Contact wells on a ring

(a) A particle on a ring of length 4 has H = −d²/dx² − Σgᵢδ(x − xᵢ) (ħ²/2m = 1), with g = (1/2, 1, 1/2) at the points 0, 2, 3. Enclose the lowest energy E₀.
(b) As in (a), with g = (3/2, 1, 1/2).
(c) As in (a), with g = (2, 1, 1/2).

Bounds are rounded outwards (lower ones down, upper ones up). Gaps and percentages come from the rounded numbers as printed.

(a) At fixed values v on the wells, the least ∫(ψ′² + κ²ψ²) is κv·Mv. A stretch of length L adds coth κL to M's diagonal at both ends and −1/sinh κL between them. So E₀ ≥ −κ² exactly when κM − diag g ≥ 0, and as no off-diagonal entry is positive it is enough that κ(Mv)ᵢ ≥ gᵢvᵢ for one positive v. Rational e^κ makes M rational.

κ = ln(11/5) gives (coth, 1/sinh) = (73/48, 55/48) for L = 1 and (7633/7008, 3025/7008) for L = 2. With v = (6, 8, 7),
  (3667/876) ln(11/5) ≥ 3, as (Mv)₁ = 18291/1168 − 3025/876 − 385/48 = 3667/876
  (2249/219) ln(11/5) ≥ 8, as (Mv)₂ = −3025/1168 + 6097/292 − 385/48 = 2249/219
  (21/4) ln(11/5) ≥ 7/2, as (Mv)₃ = −55/8 − 55/6 + 511/24 = 21/4
so E₀ ≥ −ln²(11/5) > −0.622.

κ = ln 2 gives (coth, 1/sinh) = (5/3, 4/3) for L = 1 and (17/15, 8/15) for L = 2. Then v = (1, 1, 1) has Mv = (14/15, 14/15, 2/3), and κv·Mv = (14/15 + 14/15 + 2/3) ln 2 < 1/2 + 1 + 1/2 = Σgv². So E₀ ≤ −ln²2 < −0.480.

So −0.622 ≤ E₀ ≤ −0.480, a gap of 25% of |E₀|. Numerically (uncertified) E₀ ≈ −0.5780. On the same scale the lower bound misses it by 7.6%, and the upper by 17%.

(b) κ = ln(7/2) gives (coth, 1/sinh) = (53/45, 28/45) for L = 1 and (2417/2385, 392/2385) for L = 2. With v = (1, 1, 1),
  (670/477) ln(7/2) ≥ 3/2, as (Mv)₁ = 1742/795 − 392/2385 − 28/45 = 670/477
  (670/477) ln(7/2) ≥ 1, as (Mv)₂ = −392/2385 + 1742/795 − 28/45 = 670/477
  (10/9) ln(7/2) ≥ 1/2, as (Mv)₃ = −28/45 − 28/45 + 106/45 = 10/9
so E₀ ≥ −ln²(7/2) > −1.570.

κ = ln(8/3) gives (coth, 1/sinh) = (73/55, 48/55) for L = 1 and (4177/4015, 1152/4015) for L = 2. With v = (7, 5, 5),
  (43262/4015) ln(8/3) ≥ 21/2, as (Mv)₁ = 66542/4015 − 1152/803 − 48/11 = 43262/4015
  (21946/4015) ln(8/3) ≥ 5, as (Mv)₂ = −8064/4015 + 9506/803 − 48/11 = 21946/4015
  (14/5) ln(8/3) ≥ 5/2, as (Mv)₃ = −336/55 − 48/11 + 146/11 = 14/5
so E₀ ≥ −ln²(8/3) > −0.963.

κ = ln(5/2) gives (coth, 1/sinh) = (29/21, 20/21) for L = 1 and (641/609, 200/609) for L = 2. Then v = (1, 1, 1) has Mv = (234/203, 234/203, 6/7), and κv·Mv = (234/203 + 234/203 + 6/7) ln(5/2) < 3/2 + 1 + 1/2 = Σgv². So E₀ ≤ −ln²(5/2) < −0.839.

So −0.963 ≤ E₀ ≤ −0.839, a gap of 13% of |E₀|. Numerically (uncertified) E₀ ≈ −0.9263. On the same scale the lower bounds −1.570 and −0.963 miss it by 69% and 4.0%, and the upper by 9.4%.

(c) κ = ln 4 gives (coth, 1/sinh) = (17/15, 8/15) for L = 1 and (257/255, 32/255) for L = 2. With v = (1, 1, 1),
  (126/85) ln 4 ≥ 2, as (Mv)₁ = 182/85 − 32/255 − 8/15 = 126/85
  (126/85) ln 4 ≥ 1, as (Mv)₂ = −32/255 + 182/85 − 8/15 = 126/85
  (6/5) ln 4 ≥ 1/2, as (Mv)₃ = −8/15 − 8/15 + 34/15 = 6/5
so E₀ ≥ −ln²4 > −1.922.

κ = ln(10/3) gives (coth, 1/sinh) = (109/91, 60/91) for L = 1 and (10081/9919, 1800/9919) for L = 2. With v = (2, 1, 1),
  (35584/9919) ln(10/3) ≥ 4, as (Mv)₁ = 43924/9919 − 1800/9919 − 60/91 = 35584/9919
  (11822/9919) ln(10/3) ≥ 1, as (Mv)₂ = −3600/9919 + 21962/9919 − 60/91 = 11822/9919
  (38/91) ln(10/3) ≥ 1/2, as (Mv)₃ = −120/91 − 60/91 + 218/91 = 38/91
so E₀ ≥ −ln²(10/3) > −1.450.

κ = ln 3 gives (coth, 1/sinh) = (5/4, 3/4) for L = 1 and (41/40, 9/40) for L = 2. Then v = (2, 1, 1) has Mv = (143/40, 43/40, 1/4), and κv·Mv = (143/20 + 43/40 + 1/4) ln 3 < 8 + 1 + 1/2 = Σgv². So E₀ ≤ −ln²3 < −1.206.

So −1.450 ≤ E₀ ≤ −1.206, a gap of 20% of |E₀|. Numerically (uncertified) E₀ ≈ −1.2491. On the same scale the lower bounds −1.922 and −1.450 miss it by 54% and 16%, and the upper by 3.5%.